A donor in a parabolic well and a perpendicular magnetic field

The confinement has ω_z = 2, and B = 1 lies along z. In effective atomic units and without spin, H = ½(p + A)² + 2z² − 1/r, with A = (−½y, ½x, 0). Enclose E, the lowest level with L_z = m = −3 and odd parity under z → −z, in the 3D continuum.

Bounds, including intermediate ones, are rounded outwards (lower ones down, upper ones up). Gaps and percentages come from the printed numbers.

In this sector H = H₀ − 1/r with H₀ = ½p² + 0.125ρ² + 2z² − 1.5, where ρ² = x² + y². Its transverse frequency is 0.5. Its spectrum in the sector starts at E₀ = 4·0.5 + 1.5·2 − 1.5 = 3.5.

Dropping the harmonic terms leaves the Coulomb level n = 5, so E ≥ −1/50 − 1.5. By the diamagnetic inequality in the half-space z > 0, 0.115(p + A)² − 1/r ≥ −0.125/0.23. The rest of H is at least 3.0174, so E ≥ 2.4739. The tangent 0.125ρ² ≥ 1.4866 − 4.42/ρ² turns |m| = 3 into 0.4 and n into 2.4, so dropping the well in z, E ≥ −0.1003. Giving 0.0435p² to the attraction puts its level n = 5 at −0.02/0.087. Then H₀ − 0.0435p² starts at 5·√0.913 − 1.5 ≥ 3.2775. Together, E ≥ 3.0476. From above, the trial function r⁴ e^(−λr) with nℓ = 5g has ⟨H⟩ = 0.5λ² − 0.2λ − 1.5 + 21/λ², and λ = 2.6 gives E ≤ 4.4666.

To prove E ≥ ε, show that H − ε has no negative eigenvalue. For a share t of the kinetic energy, write H − ε = [t(p² + λ²)/2 − 1/r] + W. The bracket is diagonal in the Sturmians, which are Coulomb functions with the common exponent λ and ⟨1/r⟩ = 1. Its entries are tλn − 1, with n = radial nodes + ℓ + 1, so only the first few are negative. If W ≥ 0, then W ≥ WP(PWP)⁻¹PW for any projector P (Aronszajn), and with P on a few Sturmians that leaves a finite matrix. For one function φ, with w = ⟨s, Wφ⟩ on each Sturmian s, the determinant changes sign, so that one negative eigenvalue is lifted, if ⟨φ, Wφ⟩ + Σw²/(tλn − 1) < 0. Sturmians left out of a table have w = 0.

Take t = 0.059, λ = 3 and ε = 3.084. Then H₀ − 0.0295p² starts at 5·√0.941 − 1.5 ≥ 3.3502. That is at least ε + tλ²/2 = 3.3495, so W ≥ 0. For the single Sturmian φ with nℓ = 5g,
  Wφ = [14.115/r − 9.084 + 0.125ρ² + 2z²]φ.
The table has each operator's element between s and φ at λ = 1. By scaling, w is their sum with the weights −9.084/3 = −3.028, 0.125/3³ ≈ 0.0046296 and 2/3³ ≈ 0.074074, plus 14.115 for s = φ.
s (nℓ) | overlap | ρ² | z² | w | tλn − 1 | w²/(tλn − 1)
5g | 5 | 120 | 45 | 2.864 | −0.115 | −71.33
6g | −√10/2 | −36√10 | −27√10/2 | 1.098 | 0.062 | 19.45
7g | 0 | 72√55/11 | 27√55/11 | 1.573 | 0.239 | 10.35
7i | 0 | −42√110/11 | 42√110/11 | 2.781 | 0.239 | 32.36
8g | 0 | −12√55/11 | −9√55/22 | −0.2622 | 0.416 | 0.1653
8i | 0 | 6√385/11 | −6√385/11 | −0.7432 | 0.416 | 1.328
The last column and ⟨φ, Wφ⟩ = 2.864 add up to −4.8 < 0. That lifts the bracket's only negative entry, so E ≥ 3.084.

Now P takes all Sturmians with n ≤ N. The upper bound is Rayleigh–Ritz's in the same shells, with its own λ, and both are checked in interval arithmetic.
N | functions | λ | t | lower | upper | gap/binding | seconds, given λ
5 | 1 | 2.9 | 0.061 | 3.08 | 4.5 | 3.8 | 0.009
6 | 2 | 2.4 | 0.075 | 3.09 | 4.4 | 3.5 | 0.01
7 | 4 | 3 | 0.0554 | 3.109 | 3.55 | 1.2 | 0.03
9 | 9 | 3 | 0.0544 | 3.117 | 3.26 | 0.38 | 0.03
11 | 16 | 2.5 | 0.0667 | 3.1219 | 3.173 | 0.14 | 0.04
14 | 30 | 4 | 0.03574 | 3.12391 | 3.1321 | 0.022 | 0.06
18 | 56 | 4 | 0.03571 | 3.124233 | 3.12462 | 0.0010 | 0.09
24 | 110 | 5 | 0.02502 | 3.124255 | 3.1242777 | 6.0e-5 | 0.1
32 | 210 | 5 | 0.02502 | 3.124275819 | 3.124275879 | 1.6e-7 | 0.4
The binding energy obeys 0.375724121 ≤ E₀ − E ≤ 0.375724181, and relative gaps use its lower end. The earlier lower bounds fall short of the best upper one by 1240% (free atom), 173% (diamagnetic inequality), 858% (tangent), 20% (shared kinetic energy) and 11% (one-function projection). For a host like InAs (mass 0.023, permittivity 15) the energy unit is 2.78 meV, so this level lies about 1.04 meV below E₀ at 0.553 T.

Keeping only the lowest angular momenta, at N = 24 and the same λ, with t searched afresh:
max ℓ | its weight in ψ at N = 32 (uncertified) | lower | upper
4 | 0.6392 | 3.04 | 4.3
6 | 0.2658 | 3.105 | 3.47
8 | 0.0740 | 3.119 | 3.24
10 | 0.0168 | 3.1231 | 3.154
12 | 0.0034 | 3.12400 | 3.1314

The best Ritz function's moments (uncertified), with the first trial's in brackets, are ⟨1/r⟩ ≈ 0.384 (0.520), ⟨ρ²⟩ ≈ 7.35 (3.55) and ⟨z²⟩ ≈ 0.744 (1.33).

Varying a factor on the confining frequencies:
factor | E₀ | binding at least | at most
0.3 | 1.4 | 0.33750 | 0.33752
0.7 | 2.6 | 0.36684 | 0.36686
1 | 3.5 | 0.37572 | 0.37573
1.4 | 4.7 | 0.38240 | 0.38241

The sector's lowest level of H + gρ² is concave in g, and its slope is the mean ⟨ρ²⟩. So the chords between lower bounds at ±g and E ≤ 3.124275879 enclose that mean.
g | lower at g | lower at −g | mean ≥ | ≤
0.04 | 3.399104568 | 2.803620080 | 6.8 | 8.1
0.004 | 3.153470911 | 3.094636570 | 7.29 | 7.41
0.0004 | 3.127214974 | 3.121332223 | 7.347 | 7.360
The magnetic moment is −dE/dB = 1.5 − 0.25⟨ρ²⟩, so it lies between −0.3400 and −0.3367.